The Ising ferromagnet in a field on the NbO net, from its Lee–Yang zeros

The infinite NbO net has sites A, B and C in each cell (r₁,r₂,r₃). The bonds are A–B, A–B(−1,−1,0), A–C, A–C(−1,0,−1), B–C(0,1,0), B–C(0,0,−1) and their translates, where a bare letter means cell 0. Relative to all spins up, each bond of unlike spins has weight u = e^(−2βJ) = 2/3, and each down spin z = e^(−2βh) = 1/2. Bound p = lim (ln Z)/N per site.

Bounds, including that on the zeros' angle, are rounded outwards (lower ones down, upper ones up). Gaps come from the printed numbers.

By Lee and Yang all zeros lie at z = e^(iθ), so p is the mean of g(x) = ½ ln(1/4 + (1/2)x) over x = 2 − 2cos θ in [0, 4], and g's derivatives alternate in sign. The cluster expansion p = Σ bₖzᵏ gives cₖ = ⟨cos kθ⟩ = −k bₖ, and then ⟨x⟩ = 2 − 2c₁, ⟨x²⟩ = 6 − 8c₁ + 2c₂, and so on.

A cell has three sites of coordination 4, six bonds, no triangles and no four-rings. Expanding the density of down spins on Weitz's tree of self-avoiding walks gives:
b₁ = u⁴, so c₁ = −16/81
b₂ = 2u⁶ − (5/2)u⁸, so c₂ ≈ −0.1561
b₃ = 6u⁸ − 16u¹⁰ + (31/3)u¹², so c₃ ≈ −0.1089
b₄ = 22u¹⁰ − 91u¹² + 122u¹⁴ − (213/4)u¹⁶, so c₄ ≈ −0.06794
b₅ = 91u¹² − 512u¹⁴ + 1054u¹⁶ − 944u¹⁸ + (1556/5)u²⁰, so c₅ ≈ −0.03504
b₆ = (4/3)u¹² + 400u¹⁴ − 2887u¹⁶ + 8080u¹⁸ − 11068u²⁰ + 7446u²² − (3945/2)u²⁴, so c₆ ≈ −0.01207
The next cₖ are about 0.00564, 0.0169, 0.0225, 0.0235, 0.0206.

For k = 0, 1, …, the moments mₖ = ⟨xᵏ⟩ begin 1, 194/81, 47686/6561, then about 24.2708, 84.9893, 306.015. The means of (4 − x)xᵏ begin 130/81, 15170/6561, 2551780/531441, then about 12.0938, 33.9427. These means, and the rules and series below, use the unrounded cₖ.

A Gauss, Radau or Lobatto rule replaces the spectrum by a few weighted nodes with the same moments up to order K, fixing none, one or both ends of x's range as nodes. The others are the roots of a polynomial that is orthogonal under the weight which vanishes at those ends. The rule integrates a Hermite interpolant of g, whose remainder has one sign, so rules with a node at 0 give lower bounds and the others upper bounds.
K = 1: Lobatto gives (65/162) g(0) + (97/162) g(4) ≈ −0.2781 + 0.2428, so p ≥ −0.036.
   Gauss gives g(194/81), so p ≤ 0.185.
K = 2: Radau gives 0.21075 g(0) + 0.78925 g(3.0346) ≈ −0.1461 + 0.2247, so p ≥ 0.078.
   Radau gives (338/539) g(1.441) + (201/539) g(4) ≈ −0.009 + 0.151, so p ≤ 0.142.
K = 3: Lobatto gives 0.1229 g(0) + 0.5789 g(2.077) + 0.2982 g(4) ≈ −0.085 + 0.073 + 0.121, so p ≥ 0.109.
   Gauss, from the roots of 439587x² − 1969596x + 1522342, gives 0.4380 g(0.9930) + 0.5620 g(3.488) ≈ −0.064 + 0.194, so p ≤ 0.130.
K = 4: Radau, from the roots of x² − 5.1185x + 5.3990, gives 0.07557 g(0) + 0.4486 g(1.487) + 0.4758 g(3.632) ≈ −0.0524 − 0.0015 + 0.1726, so p ≥ 0.1187.
   Radau, from the roots of x² − 3.5198x + 2.0790, gives 0.3251 g(0.7508) + 0.4456 g(2.769) + 0.2293 g(4) ≈ −0.0763 + 0.1095 + 0.0930, so p ≤ 0.1262.

Gaps are relative to the last row's midpoint, p ≈ 0.124, and K = 9 is skipped.
K | p ≥ | p ≤ | gap/p
5 | 0.1220 | 0.1249 | 2.3%
6 | 0.1233 | 0.1244 | 0.89%
7 | 0.12379 | 0.12421 | 0.34%
8 | 0.12397 | 0.12415 | 0.15%
10 | 0.124080 | 0.124107 | 0.022%
11 | 0.124091 | 0.124103 | 0.0097%
These rules and 11 exact moments took 2 s. Up to K = 1 the lower rules don't beat the trivial p ≥ 0. The cluster expansion begins 8/81 + 128/6561 + 7232/1594323 + 15232/14348907 ≈ 0.1239. Over a range of z, K = 8 gives:
z | p ≥ | p ≤
1/10 | 0.020571 | 0.020572
1/4 | 0.054900 | 0.054901
1/2 | 0.12397 | 0.12415
3/4 | 0.2108 | 0.2146
9/10 | 0.266 | 0.281

The magnetization is M = ⟨(3/4)/(1/4 + (1/2)x)⟩. That function's derivatives have the opposite signs, so the K = 11 rules swap sides and give 0.68648 ≤ M ≤ 0.68672. The lowest node of the upper rule for p, x = 0.310, proves that zeros come within 0.565 radians of z = 1.